Closing an energy window from both sides: 9 electrons in 7 orbitals of the radical O[C]=[Se] with its O–C–Se angle at 180°

The radical CHOSe (SMILES O[C]=[Se]), with its O–C–Se angle set to 180°. It lies in the xy plane. Bond lengths in Å: C–Se 1.74. We keep 9 electrons in 7 localized ROHF/def2-SVP orbitals of the doublet, and freeze the other 40. Filled in the mean field: 1 = σ(C–Se), 2 = pz(O), 3 = πz(C–Se), 4 = π(C–Se). Half filled: 5 = π*(C–Se). Empty: 6 = πz*(C–Se), 7 = σ*(C–Se).

H = Σ h_pq E_pq + ½ Σ (pq|rs)(E_pq E_rs − δ_qr E_ps), where E_pq = a_p†a_q + b_p†b_q, and a and b annihilate up and down electrons. Our bounds are for this finite model, defined by these rounded integrals, with h_pq = h_qp, (pq|rs) = (qp|rs) = (rs|pq) and all others zero. Repulsion integrals under 4 were replaced by their mean field. All energies are in millihartree.
h11 = −3998, h22 = −3098, h33 = −2943, h44 = −2908, h55 = −3061, h66 = −3090, h77 = −2847, h15 = −7, h17 = −258, h23 = −122, h26 = −139, h36 = −286, h45 = −313, h57 = 12
(11|11) = 644, (11|22) = 287, (11|33) = 400, (11|44) = 389, (11|55) = 456, (11|66) = 467, (11|77) = 505, (22|22) = 708, (22|33) = 218, (22|44) = 207, (22|55) = 340, (22|66) = 387, (22|77) = 238, (33|33) = 387, (33|44) = 350, (33|55) = 316, (33|66) = 343, (33|77) = 382, (44|44) = 389, (44|55) = 329, (44|66) = 314, (44|77) = 380, (55|55) = 459, (55|66) = 430, (55|77) = 385, (66|66) = 485, (66|77) = 394, (77|77) = 467
(13|13) = 42, (14|14) = 37, (15|15) = 45, (16|16) = 42, (17|17) = 107, (23|23) = 7, (25|25) = 5, (26|26) = 68, (34|34) = 19, (35|35) = 8, (36|36) = 82, (37|37) = 24, (45|45) = 76, (46|46) = 8, (47|47) = 23, (56|56) = 20, (57|57) = 26, (67|67) = 29
(11|17) = 95, (11|23) = 23, (11|26) = 59, (11|36) = 73, (11|45) = 77, (22|17) = 56, (22|26) = −124, (22|36) = 83, (22|45) = 73, (22|57) = −6, (33|17) = −8, (33|26) = 38, (33|36) = −21, (33|45) = −8, (44|17) = −14, (44|26) = 33, (44|36) = −19, (44|45) = −24, (55|15) = 7, (55|17) = 92, (55|23) = 22, (55|26) = 35, (55|36) = 76, (55|45) = 86, (66|17) = 95, (66|23) = 25, (66|26) = 36, (66|36) = 91, (66|45) = 77, (77|17) = 34, (77|23) = 10, (77|26) = 48, (77|36) = 15, (77|45) = 19
(12|13) = 7, (12|16) = 10, (12|67) = 7, (13|16) = 30, (13|27) = 6, (13|37) = −9, (13|67) = 29, (14|15) = 31, (14|47) = −10, (14|57) = 24, (15|47) = 10, (15|57) = 29, (16|27) = 6, (16|37) = 14, (16|67) = 30, (17|23) = 17, (17|26) = 16, (17|36) = 71, (17|45) = 66, (23|26) = 14, (23|36) = 19, (23|45) = 14, (25|56) = 5, (26|36) = 9, (26|45) = 7, (27|67) = 6, (34|46) = −5, (34|56) = 10, (35|46) = 8, (35|56) = 7, (36|45) = 63, (46|56) = 5

We want a narrow window on the energy E of the lowest doublet. Is the lower bound or the trial state more at fault? The variational 2-RDM (two-electron reduced density matrix) lower bound, or bootstrap, is a semidefinite program. Its unknowns are the one- and two-body moments (expectation values), and it minimizes ⟨H⟩ under conditions that the true state meets. The moments that it finds, the minimizer, need not be those of any state. They can be taken real, and averaged over spin rotations and the changes of orbitals' signs that leave H unchanged. For an open shell, averaging over rotations makes the program smaller but the bound weaker. We start with the sum rules ⟨N⟩ = 9, ⟨E_pq N⟩ = 9⟨E_pq⟩ and ⟨S²⟩ = ¾, and with ⟨O†O⟩ ≥ 0 for every O that removes two electrons (the P condition), adds two (Q) or moves one (G). At each step we try further conditions, going on to larger ones, up to a limit, if none gains much. We shortlist them by their results, and from that list keep the cheapest that gains at least half as much as the best. We then try some larger trial states, and take the smallest that would gain more than that condition did. As if full CI were out of reach, we allow at most 416 coefficients.

For orbital 1, say, α1 = a1†a1, β1 = b1†b1, α1′ = 1 − α1, n1 = E11, m1 = 2 − n1, q1 = n1 − 1, S1 is its spin, and z1, s1 and d1 project on zero, single and double occupation. A configuration lists the number of electrons in each orbital. The upper bound comes from a cheap configuration-interaction (CI) trial state, here CI in the configurations 2222100, 1212111, 2211210, 2202120, 1221201 and 0222102, at −16921.146. Its main configurations, with their weights rounded down, are 2222100 97.2%, 2202120 0.78%, 1212111 0.71%, 2211210 0.68%, 1221201 0.33%, 0222102 0.27%. We start from the minimizer's likeliest configuration, and add others, now and later, in order of their gains in perturbation theory. Numbers are computed in floating point unless they are called proved. Proved bounds are rounded outwards. Unproved energies and gains can be off by 1 in their last digit, as we round them so that they add up. Working uses the printed numbers, an expectation value given without working uses the unrounded moments, and a 0 may be a small number rounded.

Step 1. P, Q and G give −16944.746, which leaves a gap of 23.600. We show a few of the moments, rounded, in units of 10⁻⁴. We mostly pick ones that differ a lot from the trial state's, or that a test below depends on.
moment | meaning | trial state | minimizer
d7 | σ*(C–Se) doubly occupied | 27 | 121
m3 | holes in πz(C–Se) | 297 | 698
n6 | electrons in πz*(C–Se) | 297 | 1050
S5·S6 | spin correlation of π*(C–Se) and πz*(C–Se) | 0 | 135
S5·S7 | spin correlation of π*(C–Se) and σ*(C–Se) | −3 | −102
E63 | an electron from πz(C–Se) to πz*(C–Se) | 0 | 908
E71 | an electron from σ(C–Se) to σ*(C–Se) | 0 | −534
Against the trial state, the minimizer changes the terms of H that move no electrons by +34.30. Among the others, it saves most on moving an electron from σ(C–Se) to σ*(C–Se) (−11.38), then an electron from πz(C–Se) to πz*(C–Se) (−9.45), then two electrons from πz(C–Se) and π(C–Se) to π*(C–Se) and πz*(C–Se) (−8.81).

Erdahl's T1 condition is ⟨O†O + OO†⟩ ≥ 0 for any sum O of products of three annihilators. The three-body terms cancel. T2 is like T1, but for products of a creator followed by two annihilators. The negative eigenvalues of the whole T1 matrix, over spin orbitals, add up to −1501 in those units, with most weight on products of the orbitals 356 (11%), 366 (10%), 137 (10%) and 455 (7%). Those of T2 add up to −7339, led by 6†17 (4%), 7†57 (4%), 7†17 (4%) and 5†17 (3%).

To find the numbered tests, we scan thousands of simple inequalities at the minimizer, and pick a few that it breaks, favouring short ones with a large estimated gain.

(1) While σ*(C–Se) holds one electron, the other orbitals have spin 0 or 1, to make ½ in all. Then S7·S = ½(S² + S7² − (S − S7)²) is ¾ or −¼. So S7·S ≥ −¼ s7.
⟨S7·S⟩ = ⟨¾ s7 + S1·S7 + S2·S7 + S3·S7 + S4·S7 + S5·S7 + S6·S7⟩ = ¾(85) + (−58) + 0 + 19 + 11 + (−102) + (−87) ≈ −153
⟨¼ s7 + S7·S⟩ = ¼(85) + (−153) ≈ −132, which is impossible. The trial state gives 31. Mixing in 132/163 ≈ 81% of the trial state would repair it, so alone it can close at most that much of the gap.

(2) The spin of σ*(C–Se) can't pair fully with σ(C–Se), π*(C–Se) and πz*(C–Se) at once. They have spin j ≤ 3/2, and its product with a spin ½ is at least −(j + 1)/2. So S7·(S1 + S5 + S6) ≥ −(5/4) s7.
⟨(5/4) s7 + S1·S7 + S5·S7 + S6·S7⟩ = (5/4)(85) + (−58) + (−102) + (−87) ≈ −141, which is impossible. The trial state gives 36. So alone it can close at most 141/177 ≈ 80% of the gap.

Braces limit O to some orbitals. Three sets in braces give the orbitals for each of O's three factors. Doublet or quartet limits O to that spin. We can ask that a few orbitals have a positive reduced density matrix, with only the electron numbers and spins that the other orbitals can complete. Its higher moments are new unknowns, shared with any other condition on those orbitals.
A condition's cost is its number of Lagrange multipliers: one for an equation or inequality, and r(r + 1)/2 for each spin block with r rows, which makes 3724 for P, Q and G. Its least eigenvalue is that of its matrix at the current minimizer, in the moments' units, with a row for each distinct product of operators. Its gain is the rise in the bound when we add it and solve again. A density matrix has a row for each allowed state. Higher moments are chosen to make the least eigenvalue as large as possible, even where kept conditions share them.
To search for good orbitals for a type of condition, we estimate the gains of many choices, solve with up to three of the most promising, and list the best. Other candidates may just take the orbitals of a numbered test. In all we solve with 13 conditions, and list 6.
condition | cost | least eigenvalue | gain
(1) alone | 1 | – | 0.417
(2) alone | 1 | – | 0.547
density matrix of {1,5,7} | 104 | −4.4 | 1.392
T1 on {1,3,6,7} | 220 | −44 | 0.748
doublet T2 on {1,3,6,7}†{1,7}{4,5} | 528 | −63 | 0.760
T2 on {1,6,7}†{5,7}{1,5,6} | 681 | −63 | 1.285
We keep the density matrix of {1,5,7}, and the gap falls to 22.208.

We can also lower the upper bound. The trial state has 12 coefficients, one for each spin-adapted configuration, and we try some with more.
trial state | coefficients | fall in energy
the same CI with 2022120, 2212110, 1222101 and 0222120 added | 18 | 9.742
CISD (up to two electrons moved from 2222100) | 141 | 11.466
multireference CISD (up to two electrons moved from 2222100 or 2202120) | 221 | 13.469
CI with at most three singly occupied orbitals | 385 | 3.008
We move to the same CI with 2022120, 2212110, 1222101 and 0222120 added, at −16930.888, and the gap falls to 12.466.

Step 2.
moment | meaning | trial state | minimizer
n6 | electrons in πz*(C–Se) | 570 | 982
q5 | excess electrons in π*(C–Se) | 113 | −2
m1n7 | holes in σ(C–Se) times electrons in σ*(C–Se) | 260 | 429
m4q5 | holes in π(C–Se) times excess electrons in π*(C–Se) | 113 | 175
E63E54 | electrons from πz(C–Se) to πz*(C–Se) and from π(C–Se) to π*(C–Se) | −1209 | −1820

The negative eigenvalues of T1 add up to −1129, led by 366 (12%), 137 (12%), 356 (10%) and 177 (6%). Those of T2 add up to −5737, led by 6†17 (5%), 6†37 (3%), 5†36 (3%) and 6†47 (3%).

(3) An odd number of electrons in σ(C–Se), π(C–Se), π*(C–Se) and σ*(C–Se) leaves a net spin. With Y = m1 + m4 − q5 − n7 and T = S1 + S4 + S5 + S7, Y + 2Tz is odd, so its square is at least 1, and averaging over rotations gives 3Y² + 4T² ≥ 3.
⟨Y²⟩ = ⟨1 + m1 + m4 + n7 + 2 z1 + 2 z4 − s5 + 2 d7 + 2 m1m4 − 2 m1q5 − 2 m1n7 − 2 m4q5 − 2 m4n7 + 2 q5n7⟩ = 10000 + 287 + 253 + 318 + 2(71) + 2(36) − 9822 + 2(87) + 2(65) − 2(8) − 2(429) − 2(175) − 2(168) + 2(27) = 48
⟨T²⟩ = ⟨¾ s1 + ¾ s4 + ¾ s5 + ¾ s7 + 2 S1·S4 + 2 S1·S5 + 2 S1·S7 + 2 S4·S5 + 2 S4·S7 + 2 S5·S7⟩ = ¾(144) + ¾(181) + ¾(9822) + ¾(144) + 2(−38) + 2(5) + 2(−62) + 2(−52) + 2(12) + 2(−51) ≈ 7346
⟨3Y² + 4T² − 3⟩ = 3(48) + 4(7346) − 30000 = −472, which is impossible. The trial state gives 187. So alone it can close at most 472/659 ≈ 72% of the gap.

(4) X = m2 + m4 − q5, or 5 less the electrons in pz(O), π(C–Se) and π*(C–Se), takes integer values, so X² ≥ X.
⟨X⟩ = ⟨m2 + m4 − q5⟩ = 56 + 253 − (−2) = 311
⟨X²⟩ = ⟨1 + m2 + m4 + 2 z2 + 2 z4 − s5 + 2 m2m4 − 2 m2q5 − 2 m4q5⟩ = 10000 + 56 + 253 + 2(27) + 2(36) − 9822 + 2(2) − 2(50) − 2(175) = 167
⟨½X(X − 1)⟩ = ½(167) − ½(311) = −72, which is impossible. The trial state gives 20.6. So alone it can close at most 72/92.6 ≈ 78% of the gap.

T2′ extends T2 by letting each of its two squares add its own single annihilators, on any of the same orbitals, to O.
We solve with 14 conditions, and list 9.
condition | cost | least eigenvalue | gain
(4) alone | 1 | – | 0.158
(3) alone | 1 | – | 0.201
density matrix of {2,4,5} | 104 | −1.8 | 0.182
T2 on {1,3,6}†{7}{1,3,6} | 216 | −46 | 0.314
T1 on {1,3,6,7} | 220 | −38 | 0.461
doublet T2 on {3,6}†{4,5}{1,4,5,7} | 300 | −65 | 0.521
T2′ on {1,6,7} | 606 | −42 | 0.302
T2 on {1,6,7}†{5,7}{1,5,6} | 681 | −40 | 0.264
density matrix of {1,4,5,7} | 847 | −1.3 | 1.368
We keep the density matrix of {1,4,5,7}, and the gap falls to 11.098.

trial state | coefficients | fall in energy
the same CI with 2201220, 2202102, 1201221 and 2220102 added | 23 | 2.296
CI with a fixed number of electrons in each group of orbitals (2 in {1,7}, 2 in {2}, 2 in {3,6}, 3 in {4,5}) | 34 | −0.676
multireference CISD (up to two electrons moved from 2222100 or 2212110) | 248 | 3.572
CISDT (up to three electrons moved from 2222100) | 345 | 3.639
We move to the same CI with 2201220, 2202102, 1201221 and 2220102 added, at −16933.184, and the gap falls to 8.802.

Step 3.
moment | meaning | trial state | minimizer
n6 | electrons in πz*(C–Se) | 619 | 863
m3n7 | holes in πz(C–Se) times electrons in σ*(C–Se) | 116 | 286
n6n7 | electrons in πz*(C–Se) times electrons in σ*(C–Se) | 94 | 315
S3·S5 | spin correlation of πz(C–Se) and π*(C–Se) | −75 | −22
E63E54 | electrons from πz(C–Se) to πz*(C–Se) and from π(C–Se) to π*(C–Se) | −1329 | −1656
Against the trial state, the minimizer changes the terms of H that move no electrons by +13.04. Among the others, it saves most on moving two electrons from πz(C–Se) and π(C–Se) to π*(C–Se) and πz*(C–Se) (−4.36), then an electron from σ(C–Se) to σ*(C–Se) (−2.89), then a pair from σ(C–Se) to σ*(C–Se) (−2.84).

The negative eigenvalues of T1 add up to −921, led by 356 (15%), 137 (13%), 556 (8%) and 366 (8%). Those of T2 add up to −4362, led by 6†17 (5%), 6†37 (4%), 5†36 (3%) and 3†35 (3%).

(5) An odd number of electrons in σ(C–Se), pz(O), πz*(C–Se) and σ*(C–Se) leaves a net spin. With Y = m1 − m2 + n6 − n7 − 1 and T = S1 + S2 + S6 + S7, Y + 2Tz is odd, so 3Y² + 4T² ≥ 3.
⟨Y²⟩ = ⟨1 − m1 + 3 m2 − n6 + 3 n7 + 2 z1 + 2 z2 + 2 d6 + 2 d7 − 2 m1m2 + 2 m1n6 − 2 m1n7 − 2 m2n6 + 2 m2n7 − 2 n6n7⟩ = 10000 − 276 + 3(59) − 863 + 3(316) + 2(56) + 2(28) + 2(233) + 2(76) − 2(52) + 2(203) − 2(386) − 2(118) + 2(11) − 2(315) = 9458
⟨T²⟩ = ⟨¾ s1 + ¾ s2 + ¾ s6 + ¾ s7 + 2 S1·S2 + 2 S1·S6 + 2 S1·S7 + 2 S2·S6 + 2 S2·S7 + 2 S6·S7⟩ = ¾(165) + ¾(3) + ¾(397) + ¾(165) + 2(−9) + 2(33) + 2(−73) + 2(0) + 2(2) + 2(−91) = 271.5
⟨3Y² + 4T² − 3⟩ = 3(9458) + 4(271.5) − 30000 = −540, which is impossible. The trial state gives 572.

(6) This tests the spins and occupations of σ(C–Se), πz(C–Se) and σ*(C–Se) with the T1 operators u = a1b3a7 and v = b1a3a7, writing (u,v) for ⟨u†v + vu†⟩.
(u,u) = ⟨α1β3α7 + α1′β3′α7′⟩ = ⟨½ n7 + ¼ m1m3 − ¼ m1n7 − ¼ m3n7 − ⅓ S1·S3 + ⅓ S1·S7 − ⅓ S3·S7⟩ = ½(316) + ¼(128) − ¼(386) − ¼(286) − ⅓(−68) + ⅓(−73) − ⅓(51) ≈ 3.3
(v,v) = ⟨β1α3α7 + β1′α3′α7′⟩ = ⟨½ n7 + ¼ m1m3 − ¼ m1n7 − ¼ m3n7 − ⅓ S1·S3 − ⅓ S1·S7 + ⅓ S3·S7⟩ = ½(316) + ¼(128) − ¼(386) − ¼(286) − ⅓(−68) − ⅓(−73) + ⅓(51) = 86
(u,v) = ⟨−a1†b3†b1a3⟩ = ⟨⅔ S1·S3⟩ = ⅔(−68) ≈ −45
For O = 2u + v, (O,O) = 4(3.3) + 86 + 4(−45) ≈ −81, which is impossible. The trial state gives 77.

We solve with 13 conditions, and list 7.
condition | cost | least eigenvalue | gain
T2′ on {1,2} | 81 | −4.4 | 0.012
density matrix of {1,6,7} | 104 | −2.0 | 0.774
density matrix of {1,3,7} | 104 | −2.1 | 0.408
T1 on {3,4,5,6} | 220 | −70 | 0.481
doublet T2 on {3,6}†{4,5}{1,4,5,7} | 300 | −58 | 0.323
density matrix of {1,2,6,7} | 847 | −0.72 | 1.009
T1 on {1,3,5,6,7} | 875 | −64 | 0.753
We keep the density matrix of {1,6,7}, and the gap falls to 8.028.

trial state | coefficients | fall in energy
the same CI with 1202121, 0202122, 0211212 and 1211211 added | 33 | 1.312
the same CI with 1202121, 0202122, 0211212, 1211211, 1122111, 2221200, 0212112 and 2220120 added | 42 | 1.893
CI with at most one singly occupied orbital | 105 | −27.058
CISDT (up to three electrons moved from 2222100) | 345 | 1.343
We move to the same CI with 1202121, 0202122, 0211212 and 1211211 added, at −16934.496, and the gap falls to 6.716.

Step 4.
moment | meaning | trial state | minimizer
n6 | electrons in πz*(C–Se) | 657 | 902
q5 | excess electrons in π*(C–Se) | 154 | 18
z2 | pz(O) empty | 20 | 28
S1·S2 | spin correlation of σ(C–Se) and pz(O) | 0 | −10
E63E54 | electrons from πz(C–Se) to πz*(C–Se) and from π(C–Se) to π*(C–Se) | −1393 | −1630

The negative eigenvalues of T1 add up to −918, led by 356 (20%), 456 (8%), 366 (8%) and 156 (8%). Those of T2 add up to −3640, led by 6†56 (5%), 5†36 (4%), 3†36 (4%) and 3†35 (3%).

(7) The spin of σ(C–Se) can couple to pz(O) only while that holds one electron, and S1·S2 is −¾ in a singlet and ¼ in a triplet. So S1·S2 ≥ −¾ s2.
⟨¾ s2 + S1·S2⟩ = ¾(3) + (−10) = −7.75, which is impossible. The trial state gives 0.

We solve with 13 conditions, and list 7.
condition | cost | least eigenvalue | gain
(7) alone | 1 | – | 0.012
(7) for every choice of orbitals | 42 | – | 0.012
T1 on {3,5}{3,5,6}{4,5,6} | 146 | −88 | 0.433
density matrix of {3,4,5,6} | 847 | −3.6 | 1.449
density matrix of {1,2,6,7} | 847 | −0.38 | 0.235
T1 on {1,3,5,6,7} | 875 | −80 | 0.649
doublet T2 on {3,4,5,6}†{3,4,6}{3,5,6} | 1596 | −113 | 0.746
We keep the density matrix of {3,4,5,6}, and the gap falls to 5.267.

trial state | coefficients | fall in energy
the same CI with 1122111 and 2221200 added | 39 | 0.401
the same CI with 1122111, 2221200, 0212112 and 2221020 added | 42 | 0.597
multireference CISD (up to two electrons moved from 2222100 or 2202120) | 221 | 0.119
CISDT (up to three electrons moved from 2222100) | 345 | 0.031
The condition gained more, so the trial state stays.

We stop here, at our limit of four steps.

These four additions cost 1902. Leaving out each addition in turn would lose 0.000, 0.787, 0.872 and 1.449. So the density matrix of {1,5,7} could now be dropped. For comparison, with the last trial state, P, Q and G would leave 6.904 with all of T1 at a cost of 6958, or 1.461 with all of T2′ at a cost of 74781.

For the member of the multiplet with Sz = S, which S₊ annihilates, instead of the average over rotations, P, Q and G alone would cost 10675 and leave an energy gap of 5.512.

For the conditions that we kept, the Lagrange multipliers write H as a constant plus terms with nonnegative expectation values (a sum-of-squares certificate, too long to print). Rounding them and the trial state, checking in exact arithmetic and rounding the result outwards proves −16939.764 ≤ E ≤ −16934.496.
Evaluating the certificate in the trial state shows where the remaining gap is, rounded so as to add up: 0.155 in P, 1.449 in Q, 2.217 in G, 0.099 in the density matrix of {1,5,7}, 0.627 in the density matrix of {1,4,5,7}, 0.234 in the density matrix of {1,6,7} and 0.486 in the density matrix of {3,4,5,6}. Full CI, which is affordable here, gives −16935.506, so 1.010 of the gap is the trial state's own error.